Two electrons in an elliptic quantum dot

Two electrons in a trap with frequencies 1 and 3 have the relative Hamiltonian H = p² + ¼[x² + 9y²] + λ/r on ℝ², in oscillator units, with λ = 4. E₁ ≤ E₂ ≤ … are its triplet levels that are odd in x and even in y.

Bounds, including ρ, are rounded outwards (lower ones down, upper ones up). Gaps come from the printed numbers.

At λ = 0, the levels (i + ½) + 3(j + ½), with i odd and j even, begin with 3 at (1, 0), 5 at (3, 0), 7 at (5, 0), 9 at (1, 2), 9 at (7, 0) and 11 at (3, 2). The tangent 4/r ≥ 6/2.32 − 2r²/2.32³ takes 0.64066 off each squared trap frequency, leaving modes 0.59945 and 2.89125. So E₁ ≥ 4.931 from 2.58621 + 1.5 × 0.59945 + 0.5 × 2.89125 and E₂ ≥ 6.129 from 2.58621 + 3.5 × 0.59945 + 0.5 × 2.89125.

Trial functions are rᵏ cos lθ exp(−0.425r²), with θ the angle from the x axis and |l| ≤ k ≤ D. H sends rᵏ to (l² − k²)rᵏ⁻² + λrᵏ⁻¹ + (1.7k + 1.7)rᵏ + (1.5275 − 2 cos²θ)rᵏ⁺², and between l = 1, 3 and 5, cos²θ has diagonal 3/4, 1/2, 1/2 and couplings 1/4 and 1/4.

Levels rise with λ, and if Eₙ₊₁ ≥ ρ, a state with mean η < ρ and variance σ² proves Eₙ ≥ η − σ²/(ρ − η). So start from E₆ ≥ 11, and raise λ while the Ritz value of E₅ (D = 28) stays under that.
λ | Ritz values just below η | η − σ²/(ρ − η) | from here on
3.8 | 5.21, 6.98, 8.79, 10.62 | 10.9353 − (1.0×10⁻⁶)/(11 − 10.9353) | E₅ ≥ 10.935
4 | 5.31, 7.07, 8.88 | 10.6989 − (7.7×10⁻⁶)/(10.935 − 10.6989) | E₄ ≥ 10.698

At λ = 4, take ρ = 10.698. On the lowest three Ritz vectors, each negative eigenvalue μ of H − ρ against (H − ρ)² gives one of Lehmann's lower bounds ρ + 1/μ, from E₃ down. E₁'s gap is relative to its Coulomb shift 2.31.
D | functions | E₃ | E₂ | E₁ | σ² for E₁ | gap | time
4 | 6 | [6.89, 11.80] | [5.05, 8.13] | ≤ 5.547 | 1.4 | – | 7 ms
6 | 12 | [7.38, 9.99] | [5.32, 7.40] | [2.28, 5.36] | 0.44 | 133% | 10 ms
8 | 20 | [7.77, 9.28] | [6.55, 7.16] | [5.287, 5.320] | 0.10 | 1.4% | 10 ms
12 | 42 | [8.67, 8.91] | [7.055, 7.074] | [5.31112, 5.31168] | 0.0028 | 0.024% | 20 ms
16 | 72 | [8.866, 8.881] | [7.06974, 7.07024] | [5.3115356, 5.3115445] | 4.7×10⁻⁵ | 0.00039% | 40 ms
24 | 156 | [8.878953, 8.878964] | [7.07016765, 7.07016782] | [5.311542833, 5.311542835] | 7.0×10⁻⁹ | 8.7×10⁻⁸% | 0.10 s
For E₁ alone, ρ = 6.129 would have served too. E₁'s trial state has weights 0.7682, 0.1952, 0.0318, 0.0042, 0.0005 in l = 1, 3, 5, 7, 9, and under 0.0001 in each other l.